Landau levels with both Rashba and Dresselhaus coupling

An electron in the continuum plane has H = ½π² + (σ_xπ_y − σ_yπ_x) + 0.1(σ_xπ_x − σ_yπ_y) − 0.2σ_z, with π = p + (−y, x) for a field B = 2, Pauli matrices σ and ħ = m = e = 1. With n the Landau index, the parity (−1)ⁿσ_z is conserved. Enclose E, the lowest Landau level of parity −1.

Bounds, including intermediate ones, are rounded outwards (lower ones down, upper ones up). Relative gaps and percentages come from the printed numbers.

The state (n, σ_z) has energy 2(n + ½) − 0.2σ_z. The Rashba term joins (n, ↑) to (n + 1, ↓), with the squared element 2·2·1²(n + 1) = 4(n + 1). The Dresselhaus term joins (n, ↓) to (n + 1, ↑), with 0.04(n + 1). The sector is a chain with energies aᵢ and bonds bᵢ from i to i + 1:
i | n, spin | aᵢ | bᵢ²
0 | 0, ↓ | 1.2 | 0.04
1 | 1, ↑ | 2.8 | 8
2 | 2, ↓ | 5.2 | 0.12
3 | 3, ↑ | 6.8 | 16
4 | 4, ↓ | 9.2 | 0.2
5 | 5, ↑ | 10.8 | 24
6 | 6, ↓ | 13.2 | 0.28
7 | 7, ↑ | 14.8 | 32

Completing the square on the lowering operator leaves 1 − 0.2 − 2 = −1.2 for ↑ and 1 + 0.2 − 0.02 = 1.18 for ↓, so H ≥ −1.2.

Cutting the chain gives upper bounds. For lower bounds, Cauchy–Schwarz trades each bond b of the tail for shifts −w and −b²/w of its two sites. If the tail then stays above ε, there are at most as many levels below ε as negative pivots dᵢ = aᵢ − ε − bᵢ²/dᵢ₊₁.

Keep 3 sites, with w alternating between 0.031 and 2 from b₂ on. Site 3 becomes 6.8 − 2 − 0.12/0.031 ≥ 0.9290, and site 4 becomes 9.2 − 0.031 − 16/2 ≥ 1.1690. Every two sites these rise by 1.4 and 0. At ε = 0.8405:
  d₂ = 4.3595 − 0.031 ≈ 4.3285
  d₁ = 1.9595 − 8/4.3285 ≈ 0.11128468
  d₀ = 0.3595 − 0.04/0.11128468 ≈ 0.000061
With no negative pivots, E ≥ 0.8405. The plain cut at ε = 0.8481 has
  d₂ = 4.3519
  d₁ = 1.9519 − 8/4.3519 ≈ 0.113622
  d₀ = 0.3519 − 0.04/0.113622 ≈ −0.00014
With one negative pivot, E ≤ 0.8481.

Keep 6 sites, with w alternating between 2 and 0.024 from b₅ on. Site 6 becomes 13.2 − 0.024 − 24/2 ≥ 1.1760000, and site 7 becomes 14.8 − 2 − 0.28/0.024 ≥ 1.1333333. Every two sites these rise by 0 and 0.67. At ε = 0.8408285:
  d₅ = 9.9591715 − 2 ≈ 7.9592
  d₄ = 8.3591715 − 0.2/7.9592 ≈ 8.334043
  d₃ = 5.9591715 − 16/8.334043 ≈ 4.039335
  d₂ = 4.3591715 − 0.12/4.039335 ≈ 4.32946364
  d₁ = 1.9591715 − 8/4.32946364 ≈ 0.111367554
  d₀ = 0.3591715 − 0.04/0.111367554 ≈ 0.00000046
With no negative pivots, E ≥ 0.8408285. The plain cut at ε = 0.8408307 has
  d₅ = 9.9591693
  d₄ = 8.3591693 − 0.2/9.95917 ≈ 8.3390873
  d₃ = 5.9591693 − 16/8.3390873 ≈ 4.0404941
  d₂ = 4.3591693 − 0.12/4.0404941 ≈ 4.329469962
  d₁ = 1.9591693 − 8/4.329469962 ≈ 0.111368052
  d₀ = 0.3591693 − 0.04/0.111368052 ≈ −0.00000013
With one negative pivot, E ≤ 0.8408307.

In exact arithmetic, with gaps relative to the cyclotron energy 2:
sites | first w | lower | upper | relative gap | seconds
1 | 0.49 | 0.70 | 1.21 | 0.26 | 0.02
2 | 2 | 0.71 | 1.18 | 0.24 | 0.04
3 | 0.031 | 0.8405 | 0.8481 | 0.0038 | 0.04
4 | 2 | 0.8406 | 0.8432 | 0.0013 | 0.04
5 | 0.026 | 0.840828 | 0.840839 | 5.5e-6 | 0.03
6 | 2 | 0.8408285 | 0.8408307 | 1.1e-6 | 0.04
8 | 2 | 0.84082865290 | 0.84082865360 | 3.5e-10 | 0.04

The eigenstate's weights on sites 0 to 5 are about 0.1781, 0.5744, 0.2452, 0.0018, 4.2e-4 and 1.3e-6 (uncertified). The unrounded weights of all sites give ⟨σ_z⟩ ≈ 0.153. Second-order perturbation theory from site 0 gives 1.2 − 0.04/1.6 ≈ 1.175, which is above the best upper bound by 17% of 2.

The first three levels of each parity:
parity | level | lower | upper
+1 | 1 | −0.33789 | −0.33788
+1 | 2 | 2.30627 | 2.30628
+1 | 3 | 4.34786 | 4.34787
−1 | 1 | 0.84082 | 0.84083
−1 | 2 | 1.27524 | 1.27525
−1 | 3 | 3.79968 | 3.79969
The ground level has parity +1, and the first gap lies between 1.17870 and 1.17872, against 0.4 without spin–orbit coupling.